Heat-bath dynamics of sequences of 4 letters with forbidden neighbours

Each site of an infinite chain holds one of a, b, c, d. There may be no string cb, cc, da or dd. All allowed configurations have equal weight. At rate 1 each site is redrawn given all the others. Bound the generator's gap Δ in equilibrium.

All bounds are rounded outwards (lower ones down, upper ones up). The percentage width comes from the printed bounds, as does the percentage after “at least”, which is rounded down.

Minus the generator is H = Σhᵢ, with projectors hᵢ = 1 − (conditional average over site i). In each context, with a dot for that site, the odds of a:b:c:d are
1:1:1:0 in a·a a·d b·a b·d
1:1:0:1 in a·b a·c b·b b·c
1:0:0:1 in c·b c·c
0:1:1:0 in d·a d·d
Elsewhere its value is forced.
The moves connect all fillings of 2 or more sites, so only constants are invariant.

Path coupling gives Δ ≥ κ if a one-site difference between two copies always heals faster, by κ, than it spreads. The same update rule extends to forbidden configurations, so the copies may pass through those. The difference heals at rate 1, and spreads at the total variation by which it shifts a neighbour's law. When the site beyond is a, b, c, d, that is:
difference | left | right | worst total
a/b | 1/3, 1/3, 1/2, 1/2 | 0, 0, 0, 0 | 1/2
a/c | 1/3, 1/3, 1/2, 1/2 | 2/3, 1/3, 1/3, 2/3 | 7/6
a/d | 0, 0, 0, 0 | 1/3, 2/3, 2/3, 1/3 | 2/3
b/c | 0, 0, 0, 0 | 2/3, 1/3, 1/3, 2/3 | 2/3
b/d | 1/3, 1/3, 1/2, 1/2 | 1/3, 2/3, 2/3, 1/3 | 7/6
c/d | 1/3, 1/3, 1/2, 1/2 | 1, 1, 1, 1 | 3/2
So κ = 1 − 3/2 = −1/2, which fails.

H² is H plus anticommutators, and only nearby ones can be negative. They obey {hᵢ,hⱼ} ≥ −c(hᵢ + hⱼ), with c the largest canonical correlation below 1 between the two sites, given the rest. The leading cases, one for each nonzero value:
context | joint weights | c²
a··a | [[1,1,1,0], [1,1,1,0], [1,0,0,0], [0,1,1,0]] | 1/3
c··a | [[1,1,1,0], [0,0,0,0], [0,0,0,0], [0,1,1,0]] | 1/6
So c ≤ 0.578: H² ≥ (1 − 2c)H has coefficient −0.156 and fails.

The transfer matrix on a, b, c, d is [[1,1,1,1], [1,1,1,1], [1,0,0,1], [0,1,1,0]]. From (x + 1)x²(x − 3) = 0 its top eigenvalue is 3, with left vector (1, 1, 1, 1) and right (2, 2, 1, 1). So P(aa) = 1/9, P(ab) = 1/9, P(ac) = 1/18, P(ad) = 1/18, P(ba) = 1/9, P(bb) = 1/9, P(bc) = 1/18, P(bd) = 1/18, P(ca) = 1/9, P(cd) = 1/18, P(db) = 1/9, P(dc) = 1/18.

Upper bounds. A test function Σₓe^(ikx)uₓ gives Δ ≤ f/S, its Dirichlet form over its variance, per site. Below, [w] is 1 where the string w occurs and 0 elsewhere. For u = [c] − [d] at k = π, f sums probability × rate × |change|² over one direction of each move that contributes: a(c→a) 1/18 × 1/3 × 1; a(c→b) 1/18 × 1/3 × 1; a(d→a) 1/18 × 1/3 × 1; a(d→b) 1/18 × 1/3 × 1; b(c→a) 1/18 × 1/3 × 1; b(c→b) 1/18 × 1/3 × 1; b(d→a) 1/18 × 1/3 × 1; b(d→b) 1/18 × 1/3 × 1; c(d→a) 1/18 × 1/2 × 1; d(c→b) 1/18 × 1/2 × 1. S is the Fourier sum of the covariances at all distances. The best few distinct bounds from each length of string, with k the best multiple of π/2 or π/3 for each u:
u | mean | covariance at distance 0, 1, … | k | S | f | Δ ≤
[c] | 1/6 | 5/36, −1/36, 1/108 | π | 2/9 | 11/108 | 11/24
[a] − [b] | 0 | 2/3, 0, 0 | 0 | 2/3 | 1/2 | 3/4
[a] − [c] | 1/6 | 17/36, −1/12, 1/36 | π | 13/18 | 19/54 | 19/39
[c] − [d] | 0 | 1/3, −1/9, 1/27 | π | 2/3 | 11/54 | 11/36
[ca] | 1/9 | 8/81, −1/81, 0 | π | 10/81 | 31/324 | 31/40
[cd] | 1/18 | 17/324, −1/324, 1/324 | π | 11/162 | 5/81 | 10/11
Optimizing u on 2, 3, 4, 5 sites (8, 24, 72, 216 parameters, 0.3 s) gives Δ ≤ 0.2289, 0.22508, 0.22495, 0.22495 at k = π.

Lower bounds. Let εₘ be the least nonzero level of m consecutive terms with the worst fixed boundary. Terms more than 1 apart commute, so their products are ≥ 0, and ‖h‖ ≤ 1. Squaring the block and adding its translates, as Knabe did, then gives Δ ≥ (mεₘ − 1)/(m − 1). Gosset and Mozgunov's weights j(m + 1 − j) on the terms give (35/32)(ε₅ − 1/7) at m = 5. A semidefinite program also finds a γ for which H² − γH splits into positive m-term pieces and positive distant products, so Δ ≥ γ.
m | largest matrix | εₘ ≥ | that boundary | Knabe | Gosset–Mozgunov | unknowns in the program | γ | seconds
2 | 9 | 0.4226 | a…a | none | none | 28 | 0.169 | 0.08
3 | 27 | 0.3311 | a…a | none | 0.0431 | 352 | 0.2221 | 0.3
4 | 81 | 0.2916 | a…a | 0.0554 | 0.109 | 3484 | 0.22465 | 9
5 | 243 | 0.2707 | a…a | 0.0883 | 0.139 | – | not run | 0.3

So 0.22465 ≤ Δ ≤ 0.22495, a width of 0.13% of the upper bound. The level ε₅ exceeds Δ by at least 20%.